Bounds on the strength of the ¹Ag → ¹B₁u line of phenazine

Phenazine, C₁₂H₈N₂, has the SMILES c1ccc2nc3ccccc3nc2c1, whose order numbers its heavy atoms. It is held planar, with these (y, z) in Å and their images under y → −y and z → −z: C1 (−0.71, −3.57), C3 (1.42, −2.39), C4 (0.72, −1.14), N5 (1.43, 0). Hydrogens lie on the outer bisectors, with C–H = 1.09 Å. Ĥ is the Coulomb Hamiltonian of 8 of its 14 valence π electrons (86 electrons in all are frozen) in 9 orbitals: π₄² π₅² π₆² π₇² of Hartree–Fock (RHF) in 6-31G, and the lowest 5 of the 7 virtual π combinations closest to the STO-3G space. Its rounded integrals define a finite-basis problem, not the continuum one. Energies are in mEh, with totals counted from E(RHF) = −567.751 Eh. The Fock levels are π₄ −437, π₅ −355, π₆ −328, π₇ −292, π₈ 86 (20% each on N12 and N5), π₉ 177, π₁₀ 223, π₁₁ 273 (11% each on N12 and N5) and π₁₂ 300. Percentages are uncertified weights of orbitals on atoms and, below, of vectors in excitations i → a of the RHF determinant (only the largest are listed). The active orbitals are then relaxed to minimize the mean energy of the two states below (CASSCF), and keep their names.

ψ₀ is the lowest of 1368 ¹Ag states and ψ₁ the lowest of 1308 ¹B₁u states (in D₂h), ω above it. Bound T = |⟨ψ₁|Σz|ψ₀⟩|, with the sum over electrons, in bohr, and this component's oscillator strength f = ⅔ωT² (ω in Eh), given sharp floors under the next level of each symmetry. The trial pairs φ₀, φ₁ start from the determinant with RHF's occupations and its best combination of single excitations (rank 0/1), and are improved by configuration interaction up to the given excitation ranks. Bounds are rounded outwards. Widths are taken from the printed bounds; other table entries, intermediate steps and diagnostics use unrounded values.

As an exception, the bounds on f come from the printed ones on T and ω. The sines s₀ and s₁ and the margin e are rounded up, and the percentage after “at least” down.

ψ₁ is 58% π₆ → π₈ and 23% π₇ → π₉. The second levels, rounded down and proved by untimed Cholesky factorizations, are β = 157 for ¹Ag (39% π₇² → π₈²) and 198 for ¹B₁u (55% π₇ → π₉). Filling the highest eigenvalues of z in these orbitals, 6.02, 5.96, 3.29 and 2.79, with 8 electrons gives ‖Σz‖ ≤ 36.1.

A trial state with mean energy E and spread σ is within an angle tan θ ≤ σ/(β − E) of its target; call the resulting sines s₀ and s₁. Let t = |⟨φ₁|Σz|φ₀⟩|, and let Δ_j = √(‖Σz φ_j‖² − t²) be the size of whatever else the operator makes of φ_j. Splitting each ψ along and across its φ, Cauchy–Schwarz puts T within e = s₁Δ₀ + s₀Δ₁ + s₀s₁‖Σz‖ of t cos θ₀ cos θ₁.

At rank 5/6, tan θ₀ ≤ 16.48/(157 + 75.06) and tan θ₁ ≤ 3.723/(198 − 104.62), so s₀ = 0.0709 and s₁ = 0.0399. There t = 1.091, Δ₀ = 4.20 (55% π₇ → π₉ and 23% π₆ → π₈) and Δ₁ = 4.81 (19% π₄ → π₈ and 16% π₆² → π₈²). So e = 0.0399×4.20 + 0.0709×4.81 + 0.0709×0.0399×36.1 ≈ 0.61, and T lies between 0.9967×1.091 − e and 1.091 + e, in [0.4, 1.8]. Temple's corrections σ²/(β − E) are 1.17 and 0.148, which put ω in [179.5, 180.9] about E₁ − E₀ = 179.68.
trial pair | dimensions | ms | t | Δ₀ | Δ₁ | s₀ | s₁ | T | ω | f
rank 0/1 | 1/5 | 0.2 | 1.351 | 5.08 | 6.02 | 0.810 | 1.00 | [0, 41] | [−7933, 490] | ≤ 550
rank 2/3 | 66/265 | 4 | 1.122 | 4.35 | 4.95 | 0.346 | 0.680 | [0, 15] | [105, 211] | [0, 32]
rank 3/4 | 276/678 | 34 | 1.100 | 4.32 | 4.82 | 0.329 | 0.391 | [0, 9.1] | [158, 203] | [0, 12]
rank 4/5 | 717/1077 | 150 | 1.090 | 4.21 | 4.81 | 0.0807 | 0.147 | [0, 2.6] | [177.6, 181.3] | [0, 0.82]
rank 5/6 | 1116/1265 | 300 | 1.091 | 4.20 | 4.81 | 0.0709 | 0.0399 | [0.4, 1.8] | [179.5, 180.9] | [0.01, 0.40]
rank 6/7 | 1322/1305 | 450 | 1.090 | 4.20 | 4.81 | 0.00837 | 0.00879 | [1.01, 1.17] | [179.822, 179.846] | [0.122, 0.165]

At rank 6/7, 50% of e comes from the lower state's angle alone; the upper state is 93 below its β, and the lower one 232. T's interval, of first order in the errors, is 15% of its middle wide, while ω's, of second order, is 0.013%. This space has no diffuse or outer correlating orbitals, so the real line can lie far from the model's. The starting pair gives f = 0.233, at least 41% too high.